Two coupled potential curves

(a) A particle on the line with two internal states has H = −d²/dx² + [[V₁, C], [C, V₂]] (ħ²/2m = 1), with V₁ = x² + 2x, V₂ = 9x² − x + 1 and C = x/2. Enclose its lowest energy E₀.
(b) As in (a), with V₂ = 9x² − 2x + 1.
(c) As in (a), with V₂ = 9x² − 6x + 1.

Bounds are rounded outwards (lower ones down, upper ones up). Gaps and percentages come from the rounded numbers as printed.

(a) Each channel obeys −d²/dx² ≥ W′ − W² with a W of its own. So with Uᵢ = Vᵢ + Wᵢ′ − Wᵢ², H ≥ E if U₁ > E and (U₁ − E)(U₂ − E) ≥ C² everywhere.

Take W₁ = W₂ = x + 1, and E = −1/16. Then
  U₁ − E = 1/16
  U₂ − E = 8x² − 3x + 17/16
  (U₁ − E)(U₂ − E) − C² = x²/4 − 3x/16 + 17/256 = (1/4)(x − 3/8)² + 1/32
so E₀ ≥ −1/16 = −0.0625.

Take W₁ = x + 1 and W₂ = 0, and E = −1/25. Then
  U₁ − E = 1/25
  U₂ − E = 9x² − x + 26/25
  (U₁ − E)(U₂ − E) − C² = 11x²/100 − x/25 + 26/625 = (11/100)(x − 2/11)² + 261/6875
so E₀ ≥ −1/25 = −0.04.

Upper bound. Put exp(−a(x − bᵢ)²/2) in channel i, with overlap exp(−a(b₁ − b₂)²/4). For a = 1, b₁ = −1 and b₂ = −1, the channels' energies are 1/2 + 1/2 − 1 = 0 and 1/2 + 9/2 + 11 = 16, and their coupling is −1/2. So E₀ ≤ 8 − √(8² + 1/4) = 8 − √257/2 < −0.0156.

So −0.0400 ≤ E₀ ≤ −0.0156, a gap of 2.4% of the height above the lower adiabatic curve's minimum (1.00). Numerically (uncertified) E₀ ≈ −0.01723. On the same scale the lower bounds −0.0625 and −0.0400 miss it by 4.5% and 2.3%, and the upper by 0.16%.

(b) Take W₁ = x + 1 and W₂ = 0, and E = −1/20. Then
  U₁ − E = 1/20
  U₂ − E = 9x² − 2x + 21/20
  (U₁ − E)(U₂ − E) − C² = x²/5 − x/10 + 21/400 = (1/5)(x − 1/4)² + 1/25
so E₀ ≥ −1/20 = −0.05.

For a = 1, b₁ = −1 and b₂ = −1, the channels' energies are 1/2 + 1/2 − 1 = 0 and 1/2 + 9/2 + 12 = 17, and their coupling is −1/2. So E₀ ≤ 17/2 − √((17/2)² + 1/4) = 17/2 − √290/2 < −0.0146.

So −0.0500 ≤ E₀ ≤ −0.0146, a gap of 3.5% of the height above the lower adiabatic curve's minimum (1.00). Numerically (uncertified) E₀ ≈ −0.01614. On the same scale the lower bound misses it by 3.4%, and the upper by 0.15%.

(c) Take W₁ = W₂ = 3x/4 + 2/3, and E = −1/3. Then
  U₁ − E = 7x²/16 + x + 23/36 = (7/16)(x + 8/7)² + 17/252
  U₂ − E = 135x²/16 − 7x + 59/36
  (U₁ − E)(U₂ − E) − C² = 945x⁴/256 + 43x³/8 − 329x²/288 − 17x/6 + 1357/1296 = (x − 2/5)²[(945/256)(x + 1066/945)² + 811/7560] + (1/8)(x − 58/45)² + 2863/40500
so E₀ ≥ −1/3 > −0.3334.

For a = 1, b₁ = −1 and b₂ = −1, the channels' energies are 1/2 + 1/2 − 1 = 0 and 1/2 + 9/2 + 16 = 21, and their coupling is −1/2. So E₀ ≤ 21/2 − √((21/2)² + 1/4) = 21/2 − √442/2 < −0.0118.

So −0.3334 ≤ E₀ ≤ −0.0118, a gap of 32% of the height above the lower adiabatic curve's minimum (1.00). Numerically (uncertified) E₀ ≈ −0.01304. On the same scale the lower bound misses it by 32%, and the upper by 0.12%.